Enclosing the natural occupation numbers of GeP⁻

GeP⁻ has a bond of 2.08 Å, with z pointing from Ge to P. Ĥ is the Coulomb Hamiltonian of 10 electrons (38 more are frozen) in 8 orbitals: 10σ² 11σ² 12σ² 5π⁴ of Hartree–Fock (RHF) in aug-cc-pVDZ, and the 3 virtual combinations closest to the STO-3G space. Its rounded integrals define a finite-basis problem, not the continuum one. Energies are in mEh, with totals counted from E(RHF) = −2416.099 Eh. The Fock levels are 10σ −578 (63% on P), 11σ −318 (57% on Ge), 12σ −126 (55% on Ge), 5π −102 (63% on P), 6π 346 (63% on Ge) and 13σ 626 (52% on Ge). Percentages are uncertified weights of orbitals on atoms and, below, of vectors in excitations i → a of the RHF determinant (only the largest are listed).

ψ is the lowest of 328 ¹A₁ states (in C₂v), and n₁ ≥ … ≥ n₈ are the eigenvalues of its spin-summed one-electron density matrix. Given sharp floors L under its energy and β under the next level, bound them from the energies E and occupations of trial states φ: Ritz vectors in the Hartree–Fock determinant's Krylov spaces. Bounds are rounded outwards. Widths are taken from the printed bounds; other table entries, intermediate steps and diagnostics use unrounded values.

As an exception, sums of occupations come from their rounded bounds. The margin (±) from Weyl's inequality is rounded up.

The second ¹A₁ level (95% 5π → 6π), rounded down, is β = 145. A verified Cholesky factorization of Ĥ − β plus a rank-one term proves that only ψ lies below it (this step needs the whole matrix, and is not timed below). A converged Temple bound gives L ≈ −68.8413. By Eckart, the angle between φ and ψ has sin²θ ≤ (E − L)/(β − L). Half of any orbital's occupation is a probability, sin²α, and no measurement separates two states by more than their angle, so α moves by at most θ. By min–max this holds for each n_k.

Krylov 4 lies 0.99220 above L, so θ ≤ arcsin √(0.99220/213.841) ≈ 0.06817. Its n₆ = 0.0558 has α = 0.1678, so ψ's lies between 2 sin²(0.1678 − θ) and 2 sin²(0.1678 + θ), in [0.019, 0.110]. Its n₅ = 1.9532 has α = 1.4171, so ψ's lies between 2 sin²(1.4171 − θ) and 2 sin²(1.4171 + θ), in [1.903, 1.986]. Weyl's inequality with the trace distance gives only n₆ = 0.0558 ± 0.137, which does not even prove it positive. The last column divides by the uncertified true n₆ = 0.0617.
φ | dimension | ms to find φ | E − L | θ ≤ | true θ (uncertified) | n₅ of φ | of ψ | n₆ of φ | of ψ | width/n₆
RHF | 1 | <0.1 | 68.8 | 0.604 | 0.28 | 2 | [1.356, 2] | 0 | [0, 0.644] | 10
Krylov 2 | 2 | 0.6 | 10.2 | 0.220 | 0.12 | 1.9746 | [1.786, 2] | 0.0311 | [0, 0.229] | 3.7
Krylov 4 | 4 | 1 | 0.992 | 0.0682 | 0.045 | 1.9532 | [1.903, 1.986] | 0.0558 | [0.019, 0.110] | 1.5
Krylov 6 | 6 | 2 | 0.136 | 0.0253 | 0.017 | 1.9473 | [1.929, 1.963] | 0.0614 | [0.045, 0.081] | 0.58
Krylov 8 | 8 | 2 | 0.0131 | 0.00782 | 0.0047 | 1.9465 | [1.941, 1.952] | 0.0619 | [0.056, 0.068] | 0.19
Krylov 12 | 12 | 3 | 0.000108 | 0.000710 | 0.00046 | 1.9466 | [1.94613, 1.94705] | 0.0617 | [0.06125, 0.06224] | 0.016

With Krylov 12's θ ≤ 0.000710:
occupation | φ's natural orbital | in φ | α | in ψ
n₁ | 78% 10σ | 1.99609 | 1.52654 | [1.99595, 1.99621]
n₂ | 90% 11σ | 1.98418 | 1.48173 | [1.98392, 1.98443]
n₃ | 87% 12σ | 1.97611 | 1.46127 | [1.97579, 1.97642]
n₄, n₅ | 100% 5π | 1.94659 | 1.40664 | [1.94613, 1.94705]
n₆, n₇ | 100% 6π | 0.06174 | 0.17662 | [0.06125, 0.06224]
n₈ | 100% 13σ | 0.02697 | 0.11639 | [0.02664, 0.02731]

The weak occupations, from n₆ on, add up to [0.1491, 0.1518], while 10 less the others gives [0.1488, 0.1521]. Between 0.02 and 1.98, a common rule for choosing active orbitals, lie n₃ to n₈, and provably no others. Lowering L by 0.1 would widen n₆ to [0.047, 0.078], by 1 to [0.023, 0.118] and by 10 to [0, 0.289].

Varying Ge–P, with new orbitals, Krylov 12 gives:
Ge–P | E − L | β − L | θ ≤ | n₅ of φ | of ψ | n₆ of φ | of ψ
1.80 Å | 3.98×10⁻⁵ | 272 | 0.000383 | 1.9613 (5π) | [1.96105, 1.96148] | 0.0462 (6π) | [0.04601, 0.04648]
2.08 Å | 0.000108 | 214 | 0.000710 | 1.9466 (5π) | [1.94613, 1.94705] | 0.0617 (6π) | [0.06125, 0.06224]
2.40 Å | 0.000411 | 164 | 0.00159 | 1.9255 (5π) | [1.9243, 1.9268] | 0.0836 (6π) | [0.0823, 0.0850]
2.80 Å | 0.00314 | 120 | 0.00511 | 1.8941 (5π) | [1.8895, 1.8987] | 0.1159 (6π) | [0.1111, 0.1208]

So n₆ rises at each step from 1.80 Å to 2.80 Å.